A correlation in the three-state Potts ferromagnet in a field on the hyperoctagon lattice

The infinite hyperoctagon lattice has sites A, B, C and D in each cell (x,y,z). The bonds are A–B, A–C(1,0,0), A–D(0,0,−1), B–C, B–D, C–D(0,1,0) and their translates, where a bare letter means cell 0. Each site has a colour a, b or c. δᵢⱼ is 1 for equal colours, uᵢ is 1 for colour a, and both are otherwise 0. The Boltzmann weight has a factor (3/2)^δᵢⱼ for each bond and (1/2)^uᵢ for each site. Bound ⟨δᵢⱼ⟩ on sites A and B, averaged over the lattice's symmetries, in any periodic Gibbs state.

Bounds are rounded outwards (lower ones down, upper ones up), and the gaps between them come from the printed numbers.

Averaging over lattice symmetries and exchanging b and c keeps a state Gibbs. In a Gibbs state any finite set of free sites has Boltzmann probabilities given its boundary (the Dobrushin–Lanford–Ruelle equations), but the boundary's distribution is unknown. So any quantity's average lies between its least and greatest conditional mean, and terms that average to zero by symmetry may be added to it first. The tables give these conditional means, with one boundary state for each distinct row of means, and in each ⟨X⟩ is the wanted average.

Let site 0 = A be free, with the boundary 1 = B, 2 = C(1,0,0), 3 = D(0,0,−1). Take X = (δ₀₁ + δ₀₂ + δ₀₃)/3, Y = u₀ and V = (u₁ + u₂ + u₃)/3. By symmetry ⟨Y⟩ = ⟨V⟩.
boundary | odds a:b:c | X | Y | V | X − (5/9)(Y − V) | X − (4/11)(Y − V)
aaa | 27:16:16 | 27/59 | 27/59 | 1 | 0.759 | 0.655
aab | 9:12:8 | 10/29 | 9/29 | 2/3 | 0.543 | 0.474
abb | 3:9:4 | 7/16 | 3/16 | 1/3 | 0.519 | 0.491
abc | 1:2:2 | 1/3 | 1/5 | 1/3 | 0.407 | 0.382
bbb | 4:27:8 | 9/13 | 4/39 | 0 | 0.635 | 281/429
bbc | 2:9:6 | 8/17 | 2/17 | 0 | 62/153 | 0.428
X − (5/9)(Y − V) is least at bbc, so ⟨X⟩ ≥ 62/153. X − (4/11)(Y − V) is greatest at bbb, so ⟨X⟩ ≤ 281/429.

Let sites 0 = A and 1 = B be free, with the boundary 2 = C(1,0,0), 3 = D(0,0,−1), 4 = C, 5 = D. Take X = δ₀₁, Y = (δ₀₂ + δ₀₃ + δ₁₄ + δ₁₅)/4, V = (u₀ + u₁)/2 and W = (u₂ + u₃ + u₄ + u₅)/4. By symmetry ⟨X⟩ = ⟨Y⟩ and ⟨V⟩ = ⟨W⟩.
boundary | X | Y | V | W | X − (4/15)(X − Y) − (1/6)(V − W) | X + (5/11)(X − Y) − (1/160)(V − W)
aaaa | 0.430 | 0.364 | 0.364 | 1 | 0.518 | 0.464
aaab | 321/757 | 0.346 | 219/757 | 3/4 | 0.480 | 0.462
aabb | 183/436 | 405/872 | 203/872 | 1/2 | 0.476 | 0.401
aabc | 171/407 | 309/814 | 97/407 | 1/2 | 0.453 | 0.440
abab | 61/133 | 93/266 | 29/133 | 1/2 | 0.477 | 0.5100
abac | 171/395 | 267/790 | 87/395 | 1/2 | 0.454 | 0.478
abbb | 114/233 | 453/932 | 77/466 | 1/4 | 0.503 | 0.491
abbc | 99/215 | 333/860 | 37/215 | 1/4 | 0.454 | 0.494
abcc | 33/76 | 35/76 | 77/456 | 1/4 | 0.455 | 0.423
bbbb | 303/551 | 351/551 | 64/551 | 0 | 0.554 | 0.5096
bbbc | 123/251 | 0.523 | 31/251 | 0 | 0.478 | 0.474
bbcc | 114/263 | 153/263 | 32/263 | 0 | 0.453 | 0.365
bcbc | 19/39 | 17/39 | 5/39 | 0 | 529/1170 | 0.5097
X − (4/15)(X − Y) − (1/6)(V − W) is least at bcbc, so ⟨X⟩ ≥ 529/1170. X + (5/11)(X − Y) − (1/160)(V − W) is greatest at abab, so ⟨X⟩ ≤ 0.5100.

Using every such identity gives a linear program for the boundary states' probabilities. Each row below adds one set of free sites, which replaces any that it contains. Gaps are relative to |⟨δᵢⱼ⟩ − 1/3|, the distance from random states, which is 0.141 at the last row's midpoint.
region added | unknowns | ⟨δᵢⱼ⟩ ≥ | ⟨δᵢⱼ⟩ ≤ | gap | time
each single site | 6 | 0.406 | 0.655 | 177% | 0.01 s
A, B | 17 | 0.452 | 0.508 | 40% | <0.01 s
A, B, C | 70 | 0.466 | 0.484 | 13% | 0.04 s
A, B, C, D | 76 | 0.469 | 0.484 | 11% | 0.06 s
A, B, A(1,0,0), B(1,0,0), C(1,0,0) | 650 | 0.4693 | 0.4787 | 6.7% | 6 s

In row 3, the range is [0.421, 0.528] from one region and its own symmetries alone, [0.454, 0.511] with identities between single sites and [0.466, 0.484] with those between pairs. The largest shifts, in total variation, that each neighbour alone can cause in a site's distribution sum to as much as 3×3/17 ≈ 0.529, so Dobrushin's criterion proves the Gibbs state unique. With the weight (3/2)^(δᵢⱼ) changed to w^(δᵢⱼ), row 3 gives [0.395, 0.396] at w = 8/7, [0.418, 0.422] at w = 5/4, [0.534, 0.616] at w = 2 and [0.611, 0.832] at w = 3.